Completing the square for H₇⁶⁺ as a capped trigonal prism

Nuclei 1–3 (charge 1) are at height z = 0.5, 0.6 from the z axis, at azimuths 0°, 120° and 240°; nuclei 4–6 (charge 1) are at height z = −0.5, 0.6 from the z axis, at azimuths 0°, 120° and 240°; nucleus 7 (charge 1) is at (0,0,1.3). They are held fixed. An electron in ℝ³, at distances r₁, …, r₇ from them, has H = −½Δ − 1/r₁ − … − 1/r₇ in atomic units. We bound its ground energy E from below by an inequality that holds point by point.

Bounds are rounded outwards (lower ones down, upper ones up). Gaps, and the percentages of them closed, come from the printed numbers.

For any real vector field F, ‖∇ψ + Fψ‖² ≥ 0 shows that E is at least the infimum of W = V + ½div F − ½|F|², V being H's potential. With unit vectors uᵢ pointing away from the nuclei, div uᵢ = 2/rᵢ. So F = u₁ + u₂ + u₃ + u₄ + u₅ + u₆ + u₇ cancels V exactly, but reaches |F| = 7 far away and proves only E ≥ −24.5.

The point group C₃v makes the sites within {1–3} and {4–6} equivalent. The distances are
site | to 1 | to 2 | to 3 | to 4 | to 5 | to 6 | to 7
1 | 0 | 1.04 | 1.04 | 1 | 1.44 | 1.44 | 1
4 | 1 | 1.44 | 1.44 | 0 | 1.04 | 1.04 | 1.90
7 | 1 | 1 | 1 | 1.90 | 1.90 | 1.90 | 0

Keep those cusps but let F = Σ fᵢuᵢ weaken with tᵢ = rᵢ/(rᵢ + 1). Then V + ½div F = Σ [(fᵢ − Zᵢ)/rᵢ + ½uᵢ·∇fᵢ], Zᵢ being the charges. Tuning the coefficients, and then searching among round ones nearby, gives
f₁ = 1 − 2.2t₁ − 1.5t₁² + 1.2t₁(t₂+t₃) + 1.3t₁t₄ + 0.5t₁(t₅+t₆) + 0.9t₁t₇,
f₄ = 1 − 1.4t₄ − 2.5t₄² + 0.4t₄t₁ + 0.6t₄(t₅+t₆) + 0.6t₄t₇,
f₇ = 1 − 1.4t₇ − 2.4t₇² − 0.4t₇(t₁+t₂+t₃) + 0.3t₇(t₄+t₅+t₆),
and the others by symmetry. Far away every t is 1, so Σ fᵢ = 3×2.9 + 3×(−0.7) + (−3.1) = 3.5 and W = −6.125. At some nearer points, in floating point, with W from the two rounded columns before it:
point | all tᵢ | all fᵢ | V + ½div F | ½F² | W
centroid | 0.40 0.40 0.40 0.48 0.48 0.48 0.53 | 0.89 0.89 0.89 0.26 0.26 0.26 −0.43 | −6.374 | 0.022 | −6.396
midway 1–4 | 0.33 0.54 0.54 0.33 0.54 0.54 0.59 | 1.03 0.84 0.84 0.63 0.12 0.12 −0.74 | −5.233 | 0.760 | −5.993
midway 1–7 | 0.33 0.47 0.47 0.59 0.62 0.62 0.33 | 1.04 0.89 0.89 −0.06 −0.13 −0.13 0.28 | −5.318 | 0.851 | −6.169
midway 1–2 | 0.34 0.34 0.47 0.53 0.53 0.57 0.46 | 0.97 0.97 0.81 0.13 0.13 0.01 −0.14 | −5.855 | 0.358 | −6.213
midway 4–5 | 0.53 0.53 0.57 0.34 0.34 0.47 0.65 | 0.87 0.87 0.86 0.60 0.60 0.26 −1.10 | −5.356 | 0.819 | −6.175
At a nucleus W stays finite, but can depend on the direction of approach: −5.46 ± 0.60 at 1, −5.63 ± 0.44 at 4 and −6.19 ± 0.03 at 7. The lowest value that a search finds is −6.412, at the distances 1.2, 1.7, 1.7, 0.25, 1.2, 1.2, 2.1 from the nuclei. Points prove nothing between them, so interval arithmetic covers space, up to symmetry, with about 70000 boxes, and proves W ≥ −6.42 in all of them and beyond. Hence E ≥ −6.42.

W is concave in the coefficients, so tuning them is a convex problem. The proved floors below come from unrounded coefficients, tuned with a penalty on their size and a margin far away to spare boxes; the last column is the optimum without those, on sample points and uncertified. If ten million boxes give no proof, the penalty is raised, and the table counts only the last try. Gaps are measured from the top of −6.1846 ≤ E ≤ −6.1825, which 14 Sturmian shells give in 1.6 s.
terms in fᵢ | coefficients | E ≥ | gap/(−E) | boxes | time | optimum
tᵢ | 3 | −8.71 | 41% | 2000 | 0.2 s | −8.68
up to tᵢ² | 6 | −8.03 | 30% | 20000 | 0.2 s | −7.97
up to tᵢ⁴ | 12 | −6.82 | 10% | 90000 | 0.5 s | −6.77
up to tᵢ², tᵢtⱼ | 16 | −6.35 | 2.7% | 300000 | 2.0 s | −6.33
up to tᵢ³, tᵢtⱼ | 19 | −6.272 | 1.4% | 1000000 | 7.6 s | −6.269
up to tᵢ⁴, tᵢtⱼ, tᵢ²tⱼ, tᵢtⱼ² | 42 | −6.21 | 0.44% | 7000000 | 35 s | −6.202

From the optimum −7.97, two more powers of tᵢ close 67% of the gap, and the products tᵢtⱼ instead close 92%. Leaving out one product and its symmetric partners lowers the optimum −6.33 to −6.36 for t₁t₄ (1 apart) and −6.36 for t₄t₅ (1.04 apart), but widens the fourth row's optimal gap by under a fifth for t₁t₂ (1.04 apart), t₁t₅ (1.44 apart), t₁t₇ (1 apart) or t₄t₇ (1.90 apart).